Casimir bounds for Mn₉Fe₄ as a polyhedron of 20 triangles and 1 quadrilateral

Sites 1…7, 10, 13 are Mn²⁺ (s = 5/2); sites 8, 9, 11, 12 are Fe³⁺ (s = 5/2). H = Σ J Sᵢ·Sⱼ over 32 bonds (model values, cm⁻¹):
J = 10 on 8–9, 8–10, 8–12, 9–10, 9–11, 10–11, 10–12, 11–12
J = 4 on 1–8, 1–9, 2–8, 3–9, 4–9, 4–11, 5–11, 6–12, 7–8, 7–12, 11–13, 12–13
J = 1 on 1–2, 1–3, 2–3, 2–6, 2–7, 3–4, 3–5, 4–5, 5–6, 5–13, 6–7, 6–13
Bound E₀, the lowest of its 1.3×10¹⁰ energies, by splitting H into solvable pieces.

Bounds are rounded outwards (lower ones down, upper ones up). Gaps, the slack and its shares come from the printed numbers.

If H is a sum of pieces, E₀ is at least the sum of their lowest eigenvalues. S(A) sums the spins on the sites A, so S(A)² = Σ s(s+1) + 2Σ Sᵢ·Sⱼ. Two such spins of sizes a and b, coupled to c (written a ⊗ b → c), have S(A)·S(B) = [c(c+1) − a(a+1) − b(b+1)]/2. Images are under the 8 symmetries generated by (2 3)(4 7)(5 6)(8 9)(11 12) and (1 7)(3 6)(4 13)(9 12).

Minimizing each bond, E₀ ≥ −12×(5/2)×(5/2 + 1) − 12×4×(5/2)×(5/2 + 1) − 8×10×(5/2)×(5/2 + 1) = −1225. That would need S₈·S(1,2,7,9,10,12) = −6×8.75 = −52.5, below its minimum −40.

A star is a site with some of its neighbours. A linear program shares the couplings among stars:
  4 S₈·S(1,2,7,9,10,12) ≥ −4×(5/2)×(15 + 1) = −160 [4 images]
  5 S₁₀·S(8,9,11,12) ≥ −5×(5/2)×(10 + 1) = −137.5
  0.5 S₂·S(1,3,7) ≥ −0.5×(5/2)×(15/2 + 1) = −10.625 [8 images]
  S₈·S(9,10,12) ≥ −(5/2)×(15/2 + 1) = −21.25; likewise S₉·S(8,10,11), S₁₁·S(9,10,12) and S₁₂·S(8,10,11)
Pairs in several pieces get their full J: 2×0.5 = 1 on 1–2, 2–3; 2×4 + 2×1 = 10 on 8–9; 5 + 4 + 1 = 10 on 8–10 (and pairs equivalent by symmetry). So E₀ ≥ −4×160 − 137.5 − 8×10.625 − 4×21.25 = −947.5. No weights do better: ⟨Sᵢ·Sⱼ⟩ = −7.5 on 1–2; −6.25 on 1–8, 2–3, 2–8; −7.1875 on 8–9; −6.875 on 8–10 (and images) obeys all such inequalities at this energy. But it makes S(1,2,3)² = 26.25 + 2×(−2×7.5 − 6.25) = −16.25, below its minimum 0.75.

Adding triangles:
  S₈·S(2,9,12) ≥ −(5/2)×(15/2 + 1) = −21.25; likewise S₉·S(3,8,11), S₁₁·S(5,9,12) and S₁₂·S(6,8,11)
  0.5 S(1,2,8)² ≥ 0.5×(1/2)×(3/2) = 0.375 [8 images]
  1.5 S(1,8,9)² ≥ 1.5×(1/2)×(3/2) = 1.125; likewise S(4,9,11)², S(7,8,12)² and S(11,12,13)²
  0.5 S₂·S(3,8) ≥ −0.5×(5/2)×(5 + 1) = −7.5 [8 images]
  2.5 S(8,9,10)² ≥ 2.5×(1/2)×(3/2) = 1.875; likewise S(8,10,12)², S(9,10,11)² and S(10,11,12)²
Pairs in several pieces get their full J: 3 + 1 = 4 on 1–8; 2×0.5 = 1 on 2–3; 3×1 + 2×0.5 = 4 on 2–8; 5 + 3 + 2×1 = 10 on 8–9; 2×5 = 10 on 8–10 (and pairs equivalent by symmetry). Subtract the squares' s(s+1) terms, 60×8.75 = 525. So E₀ ≥ −4×21.25 + 8×0.375 + 4×1.125 − 8×7.5 + 4×1.875 − 525 = −655. Bicliques such as S(2,9)·S(1,3,8) gain nothing.

S(A)², S(B)² and S(A)·S(B) commute, so mixed pieces are solvable too, bonded or not:
  2 S₈·S(1,2,7,9,10,12) + 0.25 S(1,2,7,9,10,12)² is least at 5/2 ⊗ 10 → 15/2: 2×(−27.5) + 0.25×110 = −27.5 [4 images]
  −0.5 S(1,13)·S(4,9,10,11) + 0.5 S(4,9,10,11)² is least at 5 ⊗ 2 → 7: −0.5×10 + 0.5×6 = −2 [4 images]
  0.5 S₈·S(1,2,9,10,12) ≥ −0.5×(5/2)×(25/2 + 1) = −16.875 [8 images]
  −0.5 S₁₀·S(1,2,7,8) + 0.25 S(1,2,7,8)² is least at 5/2 ⊗ 2 → 9/2: −0.5×5 + 0.25×6 = −1 [4 images]
  4.5 S₁₀·S(8,9,11,12) + 1.5 S(8,9,11,12)² is least at 5/2 ⊗ 3 → 1/2: 4.5×(−10) + 1.5×12 = −27
  −0.25 S(2,5,9,12)² ≥ −0.25×10×11 = −27.5; likewise S(3,6,8,11)²
  0.25 S(2,3,5)² ≥ 0.25×(1/2)×(3/2) = 0.1875; likewise S(2,3,6)², S(2,5,6)² and S(3,5,6)²
  −0.5 S₂·S₅ ≥ −0.5×(5/2)×(5/2) = −3.125; likewise S₃·S₆
  0.5 S₂·S₈ ≥ −0.5×(5/2)×(5/2 + 1) = −4.375; likewise S₃·S₉, S₅·S₁₁ and S₆·S₁₂
  −3.5 S₈·S₁₁ ≥ −3.5×(5/2)×(5/2) = −21.875; likewise S₉·S₁₂
Pairs in several pieces get their full J: 2×0.5 = 1 on 1–2, 2–3; 2×0.5 − 2×0.5 = 0 on 1–4, 2–5; 2 + 1 + 3×0.5 − 0.5 = 4 on 1–8; 1 + 2×0.5 − 4×0.5 = 0 on 1–10; 0.5 − 0.5 = 0 on 1–11, 2–9, 2–10; 2 + 4×0.5 = 4 on 2–8; 3 + 2×2 + 1 + 4×0.5 = 10 on 8–9; 4.5 + 2 + 2×1 + 4×0.5 − 0.5 = 10 on 8–10; 3 + 2×0.5 − 0.5 − 3.5 = 0 on 8–11 (and pairs equivalent by symmetry). Subtract the squares' s(s+1) terms, 25×8.75 = 218.75. So E₀ ≥ −4×27.5 − 4×2 − 8×16.875 − 4×1 − 27 − 2×27.5 + 4×0.1875 − 2×3.125 − 4×4.375 − 2×21.875 − 218.75 = −624.5.

Any state's mean energy bounds E₀ from above. A collinear state with 3, 6, 8, 11 down frustrates 1–2, 1–9, 2–7, 4–5, 4–9, 5–13, 7–12, 9–10, 10–12, 12–13 and gives −6×62.5 − 8×25 − 8×6.25 + 4×6.25 + 4×25 + 2×62.5 = −375. In a coupled state Sᵢ acts as gᵢS(A) (projection theorem), with g = 1 at first. Joining A to B adds the energy K times the product S(A)·S(B), where K = Σ J gᵢgⱼ over the bonds between them:
  Align S(1,4,7,13) to 10: g = 1/4.
  Align S(2,5,9,12) to 10: g = 1/4.
  Align S(3,6,8,11) to 10: g = 1/4.
  S(2,5,9,12) with S(3,6,8,11), 10 ⊗ 10 → 7: product (56 − 110 − 110)/2 = −82, K = 4×1×(1/4)×(1/4) + 4×4×(1/4)×(1/4) + 4×10×(1/4)×(1/4) = 3.75, energy −307.5; g scales by 1/2 and 1/2.
  S(2,3,5,6,8,9,11,12) with S₁₀, 7 ⊗ 5/2 → 9/2: product (24.75 − 56 − 8.75)/2 = −20, K = 4×10×(1/8) = 5, energy −100; g scales by (56 − 20)/24.75 = 16/11 and −5/11.
  S(1,4,7,13) with S(2,3,5,6,8…12), 10 ⊗ 9/2 → 11/2: product (35.75 − 110 − 24.75)/2 = −49.5, K = 8×1×(2/11)×(1/4) + 8×4×(2/11)×(1/4) = 20/11, energy −90.
So E₀ ≤ −307.5 − 100 − 90 = −497.5, with S = 11/2.

method | certified E₀ | relative gap to −517.90
32 bonds | ≥ −1225.00 | 137%
+ 387 stars | ≥ −947.50 | 83%
+ 20 triangles | ≥ −655.00 | 26%
+ 44 bicliques | ≥ −655.00 | 26%
35 pieces as above | ≥ −624.50 | 21%
best mixed pieces found on pairs, ≤ 6 connected sites, stars or bicliques (0.3 s) | ≥ −557.11 | 7.6%
SDP, ⟨O†O⟩ ≥ 0 for O linear in the spins (16 moments, <0.1 s) | ≥ −653.68 | 26%
SDP, O quadratic (461 moments, 0.6 s) | ≥ −524.87 | 1.3%
collinear | ≤ −375.00 | 28%
coupled | ≤ −497.50 | 3.9%
matrix-product state (80 multiplets kept, S = 15/2, 15 s) | ≤ −517.90 | 0

Uncertified ⟨Sᵢ·Sⱼ⟩, averaged over images, in the matrix-product state (coupled state in brackets): −0.74 (−2.25) on 1–2, −2.71 (−2.25) on 1–8, −6.73 (−5.13) on 2–3, −5.84 (−5.13) on 2–8, −4.66 (−5.13) on 8–9, −2.96 (−2.50) on 8–10. The last split's slack, −517.9 + 624.5 = 106.6, divides among its pieces by how far their means in that state (from unrounded correlations) exceed their minima:
piece | mean | minimum | share with images
0.5 S₈·S(1,2,9,10,12) | −10.4 | −16.875 | 49%
0.25 S(2,3,5)² | 2.9 | 0.1875 | 10%
−0.5 S(1,13)·S(4,9,10,11) + 0.5 S(4,9,10,11)² | 0.4 | −2 | 9%
−0.5 S₁₀·S(1,2,7,8) + 0.25 S(1,2,7,8)² | 1.3 | −1 | 9%
2 S₈·S(1,2,7,9,10,12) + 0.25 S(1,2,7,9,10,12)² | −25.3 | −27.5 | 8%
4.5 S₁₀·S(8,9,11,12) + 1.5 S(8,9,11,12)² | −20.3 | −27 | 6%
0.5 S₂·S₈ | −2.9 | −4.375 | 6%
−0.25 S(2,5,9,12)² | −26.2 | −27.5 | 2%
−3.5 S₈·S₁₁ | −21.22 | −21.875 | 1%
−0.5 S₂·S₅ | −3.05 | −3.125 | <0.5%